The Ga–As midpoint density in GaAs from energy bounds alone

GaAs has a bond of 2.19 Å, with z pointing from Ga to As. Ĥ is the Coulomb Hamiltonian of 8 electrons (56 more are frozen) in 8 orbitals: 13σ² 14σ² 7π⁴ of Hartree–Fock (RHF) in cc-pVTZ, and the 4 virtual combinations closest to the STO-3G space. Its rounded integrals define a finite-basis problem, not the continuum one. Energies are in mEh, with totals counted from E(RHF) = −4157.444 Eh. The Fock levels are 13σ −730 (75% on As), 14σ −429 (67% on Ga), 7π −285 (75% on As), 15σ −32 (55% on Ga), 8π 125 (76% on Ga) and 16σ 394 (54% on Ga). Percentages are uncertified weights of orbitals on atoms and, below, of vectors in excitations i → a of the RHF determinant (only the largest are listed).

ψ is the lowest of 492 ¹A₁ states (in C₂v), and A is the Ga–As midpoint density, the density of all electrons halfway between those nuclei (in a₀⁻³). Operators are projected on these states. Enclose ⟨A⟩ in ψ from the concavity of the lowest energy of Ĥ + λA, using a sharp floor under the second level and these trial states, found anew at each λ in fixed orbitals: configuration interaction truncated by excitation rank. Bounds are rounded outwards. Widths are taken from the printed bounds; other table entries, intermediate steps and diagnostics use unrounded values.

As exceptions, the worked example's bounds on ⟨A⟩, its δ, each λ* and ratios quoted in the text come from the printed numbers. The Ritz bound U is rounded up, and Temple's L down.

Shell by shell, RHF gives 0.01269 (frozen electrons) + 2×0.01974 (13σ) + 2×0.00611 (14σ) ≈ 0.0644. A's spectrum lies between A₋ = 0.012 and A₊ = 0.115. With ψ as a trial state, the lowest ¹A₁ level of Ĥ + λ(A − 0.064) obeys E₀(λ) ≤ E₀(0) + λ(⟨A⟩ − 0.064). So ⟨A⟩ is enclosed by a Ritz bound U ≥ E₀(0) and Temple's L = E − σ²/(β − E) ≤ E₀(±λ), where E and σ are a trial state's mean energy and spread. β is the second level (at λ = 0, 90% 7π² → 15σ²) rounded down, and is proved by an untimed Cholesky factorization after lifting the lowest state. λ is in mEh per a₀⁻³.

CISDTQ5 (441 functions) has U = −83.93. At λ = 500, L = −81.155 − 11.592²/(21 + 81.155) ≈ −82.48, so ⟨A⟩ ≥ 0.064 + (−82.48 + 83.93)/500 ≈ 0.066. At λ = −500, L = −88.360 − 12.228²/(−28 + 88.360) ≈ −90.84, so ⟨A⟩ ≤ 0.064 + (−83.93 + 90.84)/500 ≈ 0.078.
λ | E | σ | β | L | ⟨A⟩
−2000 | −111.50 | 14.0 | −103 | −134.42 | ≤ 0.090
−1000 | −94.41 | 12.6 | −53 | −98.26 | ≤ 0.079
−500 | −88.36 | 12.2 | −28 | −90.84 | ≤ 0.078
−200 | −85.51 | 12.0 | −14 | −87.54 | ≤ 0.083
−100 | −84.69 | 12.0 | −9 | −86.59 | ≤ 0.091
0 | −83.94 | 11.9 | −4 | −85.71 | –
100 | −83.25 | 11.8 | 1 | −84.92 | ≥ 0.054
200 | −82.63 | 11.8 | 6 | −84.20 | ≥ 0.062
500 | −81.15 | 11.6 | 21 | −82.48 | ≥ 0.066
1000 | −80.01 | 11.3 | 46 | −81.03 | ≥ 0.066
2000 | −82.57 | 10.7 | 95 | −83.22 | ≥ 0.064

Summed over excited states, the uncertified curvature −E₀″(0) is χ = 2×0.0133²/175 (45% 14σ → 15σ) + 2×0.0108²/276 (30% 14σ 7π → 15σ 8π) + 2×0.0111²/430 (33% 14σ 7π → 15σ 8π) + 2×0.0154²/477 (24% 7π² → 8π²) + … ≈ 6.55×10⁻⁶. If the uncertainty δ = U − L(0) = 1.78 and χ stayed constant, ±λ would give a width of 2δ/λ + χλ, which is least, 0.0097, at λ* = √(3.56/(6.55×10⁻⁶)) ≈ 740. Of the actual 0.012, rounding aside, about 67% comes from the errors of L, 30% from curvature and the rest from the error of U.

For each trial space, trying round λ in a range set by λ*, the excitation gap and A's spread, and with the width in units of 0.00683, the distance from RHF's 0.06439 to the uncertified true 0.07122:
trial | dimension | ms each | δ | λ* | best λ tried | lower | upper | width
RHF | 1 | <0.1 | no bound, as E > β | – | – | – | – | –
CISD | 51 | 0.3 | 160 | 7000 | 5000, −1000 | 0.04 | A₊ | 11
CISDT | 159 | 1 | 87 | 5200 | 5000, −1000 | 0.05 | A₊ | 9.5
CISDTQ | 333 | 5 | 13 | 2000 | 2000, −5000 | 0.062 | 0.105 | 6.3
CISDTQ5 | 441 | 9 | 1.8 | 740 | ±500 | 0.066 | 0.078 | 1.8
CISDTQ56 | 485 | 12 | 0.12 | 190 | ±200 | 0.0700 | 0.0726 | 0.38

From CISDTQ5 to CISDTQ56, δ shrinks 15-fold and the width 4.6-fold. The RHF value, 0.06439, is first excluded by CISDTQ5, and CISDTQ56 proves that correlation in this space raises ⟨A⟩ by 0.0056 to 0.0083 a₀⁻³. Of the uncertified shift, 0.00683, changes of occupation (chiefly 14σ −0.135, 7π −0.146, 15σ +0.131, 8π +0.146 and 16σ +0.016) supply 0.00218. The other 0.00465 is off-diagonal, A_pq times the density matrix, with its largest terms from 13σ–15σ (2×0.0222×0.0555 ≈ 0.0025) and 14σ–15σ (2×0.0123×0.0860 ≈ 0.0021).

Varying Ga–As, with new orbitals but λ kept near its best value above, CISDTQ56 gives:
Ga–As | RHF value | β − U | δ | λ | lower | upper
1.90 Å | 0.115 | 152 | 0.056 | ±100 | 0.1197 | 0.1217
2.19 Å | 0.0644 | 80 | 0.12 | ±200 | 0.0700 | 0.0726
2.60 Å | 0.0279 | 26 | 0.20 | ±200 | 0.0322 | 0.0353
3.00 Å | 0.0124 | 14 | 0.23 | 500, −200 | 0.0151 | 0.0180
3.50 Å | 0.0046 | 25 | 0.11 | 1000, −500 | 0.00538 | 0.00603

So ⟨A⟩ falls at each step from 1.90 Å to 3.50 Å.